Relaxation of a shock in a biased exclusion process with up to 4 particles a site

A particle hops from a site with a to a neighbour with b at rate u(a)v(b) times 4/5 to the right and 1/5 to the left, where u(1…4) = 2, 2, 2, 3 and v(0…3) = 3, 3, 3, 2. Detailed balance makes minus the generator similar to a symmetric H = Σhᵢ on the infinite chain. Bound Δ, the infimum of its positive spectrum over finite changes to the empty chain, the full chain and the kink that is empty on the left and full on the right.

All bounds are rounded outwards (lower ones down, upper ones up). The percentage width comes from the printed bounds, as does the percentage after “more than”, which is rounded up.

By occupations, minus the generator has these nonzero blocks on one bond:
01 10 (and 1 more with this spectrum): [[6,−6], [−24,24]]/5, eigenvalues 0, 6
02 11 20: [[6,−6,0], [−24,30,−6], [0,−24,24]]/5, eigenvalues 0, 18/5, 42/5
03 12 21 30: [[6,−6,0,0], [−24,30,−6,0], [0,−24,30,−6], [0,0,−24,24]]/5, characteristic polynomial x(x − 6)(25x² − 300x + 612), eigenvalues 0, (30 − 12√2)/5, 6, (30 + 12√2)/5
04 13 22 31 40: [[9,−9,0,0,0], [−16,22,−6,0,0], [0,−24,30,−6,0], [0,0,−24,28,−4], [0,0,0,−36,36]]/5, eigenvalues 0, 2.46, 4.91, 7.74, 9.89
14 23 32 41: [[9,−9,0,0], [−16,22,−6,0], [0,−24,28,−4], [0,0,−36,36]]/5, characteristic polynomial x(25x³ − 475x² + 2758x − 4752), eigenvalues 0, 3.14, 6.39, 9.47
24 33 42: [[9,−9,0], [−16,20,−4], [0,−36,36]]/5, characteristic polynomial x(25x² − 325x + 936), eigenvalues 0, (65 − √481)/10, (65 + √481)/10
The largest eigenvalue of any block is at most 99/10. The slowest blocks on two bonds are
002 011 020 101 110 200: [[6,−6,0,0,0,0], [−24,36,−6,−6,0,0], [0,−24,30,0,−6,0], [0,−24,0,30,−6,0], [0,0,−24,−24,54,−6], [0,0,0,0,−24,24]]/5, characteristic polynomial x(x − 6)(25x² − 300x + 612)(25x² − 450x + 1512), eigenvalues 0, (30 − 12√2)/5, (45 − 3√57)/5, 6, (30 + 12√2)/5, …
3 particles: characteristic polynomial x(25x² − 240x + 396)(25x² − 360x + 1116)(25x² − 450x + 1656)(25x³ − 750x² + 6480x − 14688), eigenvalues 0, (24 − 6√5)/5, 3.56, (36 − 6√5)/5, (45 − 3√41)/5, …
4 particles: eigenvalues 0, 2.05, 3.31, 3.99, 4.89, …
5 particles: eigenvalues 0, 2.46, 3.56, 4.19, 5.03, …
6 particles: eigenvalues 0, 2.55, 3.77, 4.25, 4.84, …
7 particles: eigenvalues 0, 2.23, 3.80, 4.49, 5.58, …
8 particles: eigenvalues 0, 1.89, 3.88, 4.51, 5.59, …
9 particles: eigenvalues 0, 2.24, 4.75, 5.86, 6.46, …

Upper bounds. A lone particle or hole has the band w(1 − (4/5)cos k), with w = 6, so Δ ≤ 6/5. A kink's sector has exactly one zero mode, so by min–max the second level of any truncation is at least Δ. The configurations …0044…, …001344…, …0010344…, …002244…, …0014344… give [[9,−9,0,0,0], [−16,34,−6,−6,−6], [0,−24,42,0,0], [0,−24,0,45,0], [0,−24,0,0,45]]/5, whose lowest level is about 0.453 and whose second is at most 4.65. A droplet, a few particles in the empty chain or holes in the full one, has no zero mode, so its first level counts. It is taken up to translation, at k = 0. Keeping more and more configurations:
sector of | configurations kept | Δ ≤ | seconds, including any abandoned larger truncations
…0044… | 5, 23, 226 | 4.65, 2.40, 1.38 | 0.7
…00144… | 7, 29, 272 | 4.75, 2.68, 1.58 | 0.6
…00244… | 8, 32, 290 | 4.70, 2.84, 1.69 | 0.8
…00344… | 7, 29, 272 | 5.49, 2.82, 1.54 | 0.8
…00200… | 3, 5, 9, 15, 31 | 2.66, 2.29, 2.18, 2.17, 2.17 | 0.03
…00300… | 6, 15, 45, 120, 496 | 3.29, 2.91, 2.81, 2.81, 2.81 | 0.9
…00400… | 7, 22, 95, 372 | 4.86, 3.84, 3.49, 3.46 | 1
…004100… | 12, 45, 238 | 5.70, 4.34, 4.00 | 0.9
…44244… | 3, 5, 9, 15, 31 | 3.31, 2.61, 2.38, 2.34, 2.33 | 0.03
…44144… | 6, 15, 45, 120, 496 | 4.71, 3.71, 3.36, 3.31, 3.30 | 1
…44044… | 7, 22, 95, 372 | 5.84, 4.78, 4.19, 4.08 | 0.8
…440344… | 12, 45, 238 | 6.24, 5.18, 4.73 | 0.8

Lower bounds. Let εₘ be the least nonzero level of m consecutive terms with open ends. Terms more than 1 apart commute, so their products are ≥ 0, and ‖h‖ ≤ 9.9. Squaring the block and adding its translates, as Knabe did, then gives Δ ≥ (mεₘ − 9.9)/(m − 1), which no length below makes positive. More flexibly, a semidefinite program makes Σᵢⱼhᵢhⱼ/(m − |i − j|) − γΣhᵢ/m + Y⊗1 − 1⊗Y ≥ 0 on the block, where Y acts on the excited states of m − 1 terms, within each class of strings that they connect. Over all translates Y cancels and only distant products are missing, so H² ≥ γH and Δ ≥ γ.
m | largest matrix | εₘ ≥ | particles in it | unknowns in Y | γ | seconds
2 | 19 | 1.888 | 8 | 30 | 1.04 | 0.08
3 | 85 | 1.609 | 12 | 813 | 1.122 | 1
4 | 381 | 1.468 | 16 | – | not run | 0.5

What mattered at m = 3. Each version of that inequality is limited by a worst block state (uncertified), whose products at distance 0, 1, … add up to about the best γ, in units of its energy. With Y = 0 it has 44, 41, 15% of its energy on successive terms, whereas Y forces equal shares.
version | % of its energy in the leading parts of h, by particles n on the bond | products by distance | γ
Y = 0 | n = 7: 36, n = 4: 35, n = 6: 16, n = 5: 13 | 4.285, −3.883, 0.001 | 0.402
no products beyond distance 1 | n = 7: 35, n = 4: 28, n = 1: 20, n = 6: 6, the rest: 11 | 4.770, −3.691 | 1.07
full | n = 7: 38, n = 4: 23, n = 1: 20, n = 6: 7, the rest: 12 | 4.858, −3.749, 0.014 | 1.122

So 1.122 ≤ Δ ≤ 6/5, a width of 6.5% of the upper bound. No kink or droplet has a positive level more than 6.5% below the lower of the lone particle's and hole's bands.